Contact wells on a network of wires

(a) A network has the vertices A, B, C, D, wires of lengths AB = 1, AC = 1, BD = 2 and BC = 1, and one infinite lead at A, one infinite lead at C and one infinite lead at D. A continuous ψ on it has the energy ∫ψ′² − Σgᵢψ(i)², with g = (1, 3, 2, 1/2) at the vertices. Enclose the lowest energy E₀.
(b) As in (a), with g = (1, 3, 2, 3).

Bounds are rounded outwards (lower ones down, upper ones up). Gaps and percentages come from the rounded numbers as printed.

(a) At fixed values v on the wells, the least ∫(ψ′² + κ²ψ²) is κv·Mv. A stretch of length L adds coth κL to M's diagonal at both ends and −1/sinh κL between them, and a half-line adds 1. So E₀ ≥ −κ² exactly when κM − diag g ≥ 0, and as no off-diagonal entry is positive it is enough that κ(Mv)ᵢ ≥ gᵢvᵢ for one positive v. Rational e^κ makes M rational.

κ = ln(9/2) gives (coth, 1/sinh) = (85/77, 36/77) for L = 1 and (6577/6545, 648/6545) for L = 2. With v = (1, 1, 1, 1),
  (25/11) ln(9/2) ≥ 1, as (Mv)₁ = 247/77 − 36/77 − 36/77 = 25/11
  (2037/935) ln(9/2) ≥ 3, as (Mv)₂ = −36/77 + 21027/6545 − 36/77 − 648/6545 = 2037/935
  (25/11) ln(9/2) ≥ 2, as (Mv)₃ = −36/77 − 36/77 + 247/77 = 25/11
  (162/85) ln(9/2) ≥ 1/2, as (Mv)₄ = −648/6545 + 13122/6545 = 162/85
so E₀ ≥ −ln²(9/2) > −2.263.

κ = ln(10/3) gives (coth, 1/sinh) = (109/91, 60/91) for L = 1 and (10081/9919, 1800/9919) for L = 2. With v = (2, 4, 3, 1),
  (198/91) ln(10/3) ≥ 2, as (Mv)₁ = 618/91 − 240/91 − 180/91 = 198/91
  (100872/9919) ln(10/3) ≥ 12, as (Mv)₂ = −120/91 + 135372/9919 − 180/91 − 1800/9919 = 100872/9919
  (81/13) ln(10/3) ≥ 6, as (Mv)₃ = −120/91 − 240/91 + 927/91 = 81/13
  (12800/9919) ln(10/3) ≥ 1/2, as (Mv)₄ = −7200/9919 + 20000/9919 = 12800/9919
so E₀ ≥ −ln²(10/3) > −1.450.

κ = ln 3 gives (coth, 1/sinh) = (5/4, 3/4) for L = 1 and (41/40, 9/40) for L = 2. Then v = (1, 2, 1, 0) has Mv = (5/4, 111/20, 5/4, −9/20), and κv·Mv = (5/4 + 111/10 + 5/4) ln 3 < 1 + 12 + 2 = Σgv². So E₀ ≤ −ln²3 < −1.206.

So −1.450 ≤ E₀ ≤ −1.206, a gap of 19% of |E₀|. Numerically (uncertified) E₀ ≈ −1.2578. On the same scale the lower bounds −2.263 and −1.450 miss it by 80% and 15%, and the upper by 4.1%.

(b) κ = ln 5 gives (coth, 1/sinh) = (13/12, 5/12) for L = 1 and (313/312, 25/312) for L = 2. With v = (1, 1, 1, 1),
  (7/3) ln 5 ≥ 1, as (Mv)₁ = 19/6 − 5/12 − 5/12 = 7/3
  (88/39) ln 5 ≥ 3, as (Mv)₂ = −5/12 + 989/312 − 5/12 − 25/312 = 88/39
  (7/3) ln 5 ≥ 2, as (Mv)₃ = −5/12 − 5/12 + 19/6 = 7/3
  (25/13) ln 5 ≥ 3, as (Mv)₄ = −25/312 + 625/312 = 25/13
so E₀ ≥ −ln²5 > −2.60.

κ = ln 4 gives (coth, 1/sinh) = (17/15, 8/15) for L = 1 and (257/255, 32/255) for L = 2. Then v = (0, 0, 0, 1) has Mv = (0, −32/255, 0, 512/255), and κv·Mv = (512/255) ln 4 < 3 = Σgv². So E₀ ≤ −ln²4 < −1.92.

So −2.60 ≤ E₀ ≤ −1.92, a gap of 30% of |E₀|. Numerically (uncertified) E₀ ≈ −2.262. On the same scale the lower bound misses it by 15%, and the upper by 15%.